Ising model on the body-centred tetragonal lattice: how to share the energy among clusters

The infinite body-centred tetragonal lattice consists of the integer points (x, y, z) with all three coordinates even or all odd, with metric R² = x² + y² + 3z². Each site has a spin σ = ±1, and H = Σ J σᵢσⱼ, counting each pair once, with couplings labelled by symmetry class.

class | R² | example | pairs per site
1 | 4 | (0,0,0) to (2,0,0) | 2
2 | 5 | (0,0,0) to (1,1,1) | 4
3 | 8 | (0,0,0) to (2,2,0) | 2
4 | 12 | (0,0,0) to (0,0,2) | 1

Bound the ground-state energy per site, E₀, for (J₁, J₂, J₃, J₄) = (3, 3, 1, 1), (8, −6, 4, 1) and (4, 3, 2, 1).

With spatial averages C = ⟨σᵢσⱼ⟩, the energy per site is E = 2J₁C₁ + 4J₂C₂ + 2J₃C₃ + J₄C₄. If a cluster's energy ε averages to E over its symmetry images, then E₀ ≥ min ε. Equal shares divide each coefficient by the number of such terms in the cluster. Optimized shares, from a linear program, move weight between terms that are congruent under the lattice's symmetries. Consistent marginals also allow differences of congruent products that are not in H, which average to zero too. Every bound is checked exactly on all states. The clusters need not be nested, and a site's letter also stands for its value.

sites | cluster | terms in C₁, C₂, C₃, C₄ | states up to symmetry
6 | a (1,1,−1), b (0,0,0), c (2,0,0), d (0,2,0), e (2,2,0), f (1,1,1) | 4, 8, 2, 1 | 18
9 | a (0,0,0), b (2,0,0), c (0,2,0), d (2,2,0), e (1,1,1), f (0,0,2), g (2,0,2), k (0,2,2), l (2,2,2) | 8, 8, 4, 4 | 68
12 | a (0,0,0), b (2,0,0), c (0,2,0), d (2,2,0), e (1,−1,1), f (−1,1,1), g (3,1,1), k (1,3,1), l (0,0,2), m (2,0,2), o (0,2,2), p (2,2,2) | 8, 16, 8, 4 | 354
13 | a (0,0,0), b (2,0,0), c (0,2,0), d (2,2,0), e (1,−1,1), f (−1,1,1), g (1,1,1), k (3,1,1), l (1,3,1), m (0,0,2), o (2,0,2), p (0,2,2), r (2,2,2) | 12, 24, 8, 4 | 708

The 6-site cluster can be checked by hand. The table below lists its states up to symmetry and a flip of all spins, with their sums of the terms in C₁, C₂, C₃, C₄, and their energies.
For (3, 3, 1, 1), equal shares for (C₁, C₂, C₃, C₄) are (3/2, 3/2, 1, 1), which gives ε₁ ≥ −5.
For (8, −6, 4, 1), equal shares are (4, −3, 4, 1), which gives ε₂ ≥ −11.
For (4, 3, 2, 1), equal shares are (2, 3/2, 2, 1), which gives ε₃ ≥ −5.

abcdef | sums of its terms | 2ε₁ | ε₂ | 2ε₃
++++++ | 4, 8, 2, 1 | 42 | 1 | 50
+++++− | 4, 0, 2, −1 | 14 | 23 | 22
++++−+ | 0, 4, 0, 1 | 14 | −11 | 14
++++−− | 0, 0, 0, −1 | −2 | −1 | −2
+++−−+ | 0, 0, −2, 1 | −2 | −7 | −6
+++−−− | 0, 0, −2, −1 | −6 | −9 | −10
++−−++ | −4, 0, 2, 1 | −6 | −7 | −6
++−−+− | −4, 0, 2, −1 | −10 | −9 | −10
++−−−+ | 0, −4, 0, 1 | −10 | 13 | −10
+−−−−+ | 4, −8, 2, 1 | −6 | 49 | 2

For (3, 3, 1, 1), take σ = −1 only where x + y + z ≡ 0, 1 mod 4 (4-site cell). Its moments (C₁, C₂, C₃, C₄) are (−1, 0, 1, −1), so E₀ ≤ −5. The table gives a lowest state of each cluster under equal shares, and its lower bounds. Gaps, in brackets, are relative to the ordering energy (a uniformly random configuration’s energy minus this one’s), 5. Optimized shares and consistent marginals gain nothing on these clusters.

sites | lowest state | equal
6 | ++−−+− | −5
9 | +++−−++−+ | −6 (20%)
12 | ++−−−+−+−+−+ | −7 (40%)
13 | +++−−−−+++++− | −5

So E₀ = −5.

For (8, −6, 4, 1), take σ = −1 only where x − y ≡ 0, 2 mod 8 (4-site cell). Its moments are (0, 1/2, 0, 1), so E₀ ≤ −11. Gaps, in brackets, are relative to the ordering energy, 11. Consistent marginals gain nothing over optimized shares on these clusters. An entry “same” repeats the bound to its left.

sites | lowest state | equal | optimized
6 | ++++−+ | −11 | same
9 | +++−+++−+ | −12 (9.1%) | same
12 | +−−++−−+−++− | −17 (55%) | −49/3 (48%)
13 | ++−−++−+−++−− | −41/3 (24%) | −11

So E₀ = −11. On 12 sites equal shares pick +−−++−−+−++−, which, averaged over the cluster's symmetries, gives ⟨ef⟩ = −1 but ⟨ad⟩ = 1, although these are congruent.

For (4, 3, 2, 1), take σ = −1 only where x − z ≡ 0 mod 4 (2-site cell). Its moments are (0, 0, −1, −1), so E₀ ≤ −5. Gaps, in brackets, are relative to the ordering energy, 5. Consistent marginals gain nothing over optimized shares on these clusters.

sites | lowest state | equal | optimized
6 | +++−−− | −5 | same
9 | +++−−++−+ | −6 (20%) | same
12 | +−−++−−+−++− | −9 (80%) | −25/3 (67%)
13 | ++−−−+−++++−− | −19/3 (27%) | −5

So E₀ = −5.

The linear programs for the two largest clusters took 0.1 s on 12 sites and 0.2 s on 13 sites.